Seven quantum particles joined as a network of 9 bonds: bounds from springs

Seven distinguishable particles of mass 1 move in the three-dimensional continuum at zero total momentum. They are bonded along 15, 16, 23, 24, 25, 34, 35, 56, 57, and H = Σpᵢ²/2mᵢ + Σ_bonds v(r), with ħ = 1. Bound the ground-state energy E for v = ln r and v = r⁶.

Bounds are rounded outwards (lower ones down, upper ones up), and the constants in their formulas in the safe direction; error margins can move even an exact value by one in its last digit. Percentages come from the printed numbers.

If the kinetic energy is at least Σap², with each p conjugate to its bond, then E is at least the sum of the lowest levels e(a) of ap² + v. The naive split divides each particle's 1/2m equally among its bonds. Any springs kr²/2 on the bonds give a split that wastes nothing: if their ground state has ⟨r²⟩ = (3/2)D on a bond, then a = kD²/2 and p = Σₗ⟨rₗ·r⟩pₗ/⟨r²⟩ (optimized Hall–Post). In the tables D, a and e are rounded down in turn, and sums count each bond of a row. For k = 1 the normal modes' z = ω² solve (z − 1)(z − 3)(z − 4)(z³ − 10z² + 26z − 14) = 0, and are 0.727, 1, 3, 3.14, 4, 6.13, so Σω = ΣD ≈ 9.833.
bonds | naive a | D | a
15, 56 | 1/4 + 1/10 = 7/20 | 1.07607 | 0.57896
16 | 1/4 + 1/4 = 1/2 | 1.15470 | 0.66666
23 | 1/6 + 1/6 = 1/3 | 0.99999 | 0.49999
24, 34 | 1/6 + 1/4 = 5/12 | 1.10014 | 0.60515
25, 35 | 1/6 + 1/10 = 4/15 | 1.01932 | 0.51950
57 | 1/10 + 1/2 = 3/5 | 1.28740 | 0.82869

For v = ln r, scaling gives e(a) ≥ 1.04433 + (ln a)/2. The best springs obey k ∝ 1/D, solved by iteration (0.06 s) and rounded.
bond | naive e | e at k = 1 | tuned k | D | a | e
15 (×2) | 0.5194 | 0.77106 | 0.88 | 1.15746 | 0.58947 | 0.78006
16 | 0.6977 | 0.84159 | 0.8 | 1.27000 | 0.64516 | 0.82520
23 | 0.4950 | 0.69774 | 1 | 1.01797 | 0.51813 | 0.71556
24 (×2) | 0.6065 | 0.79319 | 0.88 | 1.15988 | 0.59194 | 0.78215
25 (×2) | 0.3834 | 0.71688 | 0.98 | 1.04057 | 0.53056 | 0.72741
57 | 0.7889 | 0.95037 | 0.64 | 1.58534 | 0.80425 | 0.93540
Summing over bonds gives E ≥ 5.0002 (naive), 7.05196 (k = 1) and 7.05540 (tuned k). Parabolas α + 0.428 kr²/2 that touch v lie above it, so envelope theory gives Σα + (3/2)Σω ≤ −0.0705 + 13.7500 × √0.428, and E ≤ 8.9250. A Gaussian with variances sD has ⟨H⟩ ≤ 3.4375/s + 4.5 ln s + 3.9766, so E ≤ 7.2647 at s = 0.764. Write it as exp(−ρ²/4s). Any function of this hyperradius ρ sees at most −0.76389∇² + 9 ln ρ − 8.7754 in 18 dimensions, the operator that reproduces those terms, so E ≤ 7.2232.
Thus 7.05540 ≤ E ≤ 7.2232. Relative to ⟨T⟩ = 4.5, the three splits fall short by 49%, 3.8% and 3.7%, and the envelope misses by 38%. Tuning the springs closes 2% of the gap left at k = 1.

For v = r⁶, scaling gives e(a) ≥ 4.33859 a^(3/4). The best springs obey k ∝ D², solved by iteration (0.06 s) and rounded.
bond | naive e | e at k = 1 | tuned k | D | a | e
15 (×2) | 1.974 | 2.8796 | 0.82 | 1.17707 | 0.56805 | 2.8388
16 | 2.579 | 3.2009 | 0.9 | 1.23560 | 0.68701 | 3.2739
23 | 1.903 | 2.5797 | 0.75 | 1.12866 | 0.47770 | 2.4929
24 (×2) | 2.250 | 2.9767 | 0.86 | 1.19976 | 0.61895 | 3.0275
25 (×2) | 1.609 | 2.6548 | 0.78 | 1.14700 | 0.51308 | 2.6301
57 | 2.957 | 3.7682 | 1 | 1.29858 | 0.84315 | 3.8174
Summing over bonds gives E ≥ 19.105 (naive), 26.5710 (k = 1) and 26.5770 (tuned k). Parabolas α + 4.77 kr²/2 that touch v lie below it, so envelope theory gives Σα + (3/2)Σω ≥ −9.869 + 13.560 × √4.77, and E ≥ 19.746. A Gaussian with variances sD has ⟨H⟩ ≤ 3.3902/s + 1601.1 s³, so E ≤ 27.733 at s = 0.163. Functions of its hyperradius see at most −0.75338∇² + 0.20216 ρ⁶ in 18 dimensions, so E ≤ 27.398.
Thus 26.5770 ≤ E ≤ 27.398. Relative to the best upper bound, the three splits fall short by 30%, 3.0% and 3.0%, and the envelope misses by 28%. Tuning the springs closes under 1% of the gap left at k = 1.